Inner projections for two electrons on a sphere around a magnetic monopole

Two electrons on a sphere that is pierced evenly by five flux quanta have H = ½(π₁² + π₂²) + V, with V = 20/r along the chord r, for unit radius. For a radius of 20 bohr the energy is E/400 hartree. The π are kinetic momenta, every Landau level is kept, and there is no Zeeman term. E is the third level with total angular momentum 0, whose states are spatially antisymmetric.

Bounds are rounded outwards (lower ones down, upper ones up). Gaps come from the printed numbers.

Write the state as f(r) times the free state in the lowest Landau level. On f, H = 5/2 + K + V, and means ⟨…⟩ have the weight r¹¹ on [0, 2]. Here Krᵏ = ¼k(k + 12) rᵏ − k(k + 10) rᵏ⁻², so Kr = −11/r + (13/4)r, Kr² = −24 + 7r², Kr³ = −39r + (45/4)r³ and Kr⁴ = −56r² + 16r⁴. Its levels are 0, 7, 16, 27, 40, 55, … ⟨Krᵏ⟩ = 0 and ⟨r⟩ = 24/13 give ⟨r⁻¹⟩ = 6/11, ⟨r²⟩ = 24/7, ⟨r³⟩ = 32/5, ⟨r⁴⟩ = 12, ⟨r⁵⟩ = 384/17, ⟨r⁶⟩ = 128/3, ⟨r⁷⟩ = 1536/19, ⟨r⁸⟩ = 768/5 and ⟨r⁹⟩ = 2048/7.

Schwarz's inequality gives V ≥ |g⟩⟨g|/⟨g²/V⟩ for any g. Choosing g = (K − ε)f makes this weaker repulsion solvable: it lifts as many of K's levels above ε as the quadratic form G = ⟨fg⟩ + ⟨g²/V⟩ has negative directions. Try f = 1 − (2/3)r² + (3/28)r⁴, with Kf = 16 − (32/3)r² + (12/7)r⁴ and 1/V = r/20:
⟨f²⟩ = ⟨1 − (4/3)r² + (83/126)r⁴ − (1/7)r⁶ + (9/784)r⁸⟩ = 1 − 32/7 + 166/21 − 128/21 + 432/245 = 1/735
⟨rf²⟩ = ⟨r − (4/3)r³ + (83/126)r⁵ − (1/7)r⁷ + (9/784)r⁹⟩ = 24/13 − 128/15 + 5312/357 − 1536/133 + 1152/343 = 15128/7201285.
So G = (3782/36006425)(ε − 16)² − (1/735)(ε − 16), negative from 16.000 to 28.953. K's next level is 27, so this proves only E − 5/2 ≥ 27.

At ε = 29.417, two of four levels must be lifted:
f = 1 − 7.0361r + 10.465r² − 5.7728r³ + 1.088r⁴
g = 77.3971/r − 280.577 + 409.2528287r − 295.521905r² + 104.8744576r³ − 14.597696r⁴
⟨fg⟩ ≈ −0.0004351
⟨g²/V⟩ ≈ 0.0001565;
f = 1 − 2.9606r + 4.5854r² − 3.0581r³ + 0.69309r⁴
g ≈ 32.5666/r − 139.467 + 196.736r − 141.604r² + 55.5565r³ − 9.29919r⁴ (used unrounded)
⟨fg⟩ ≈ −0.0142471
⟨g²/V⟩ ≈ 0.0142386.
G ≈ [[−0.0002786, 5.49×10⁻⁶], [5.49×10⁻⁶, −0.0000085]] is negative definite, so E − 5/2 ≥ 29.417. Bazley's projection on 3, 4, 8, 16 and 32 of K's eigenfunctions gives 27.000, 29.42978, 29.4307757, 29.430782423 and 29.430782435.

Building f from the first n of 1, r, r², …, with Rayleigh–Ritz in the same, encloses E − 5/2. Gaps are relative to V's shift of this level, about 13.4.
n | lower | upper | gap | time
6 | 29.430767 | 29.430789 | 0.00016% | 20 ms
8 | 29.43078243579 | 29.43078243581 | 1.5×10⁻¹⁰% | 30 ms
So 31.93078243579 ≤ E ≤ 31.93078243581.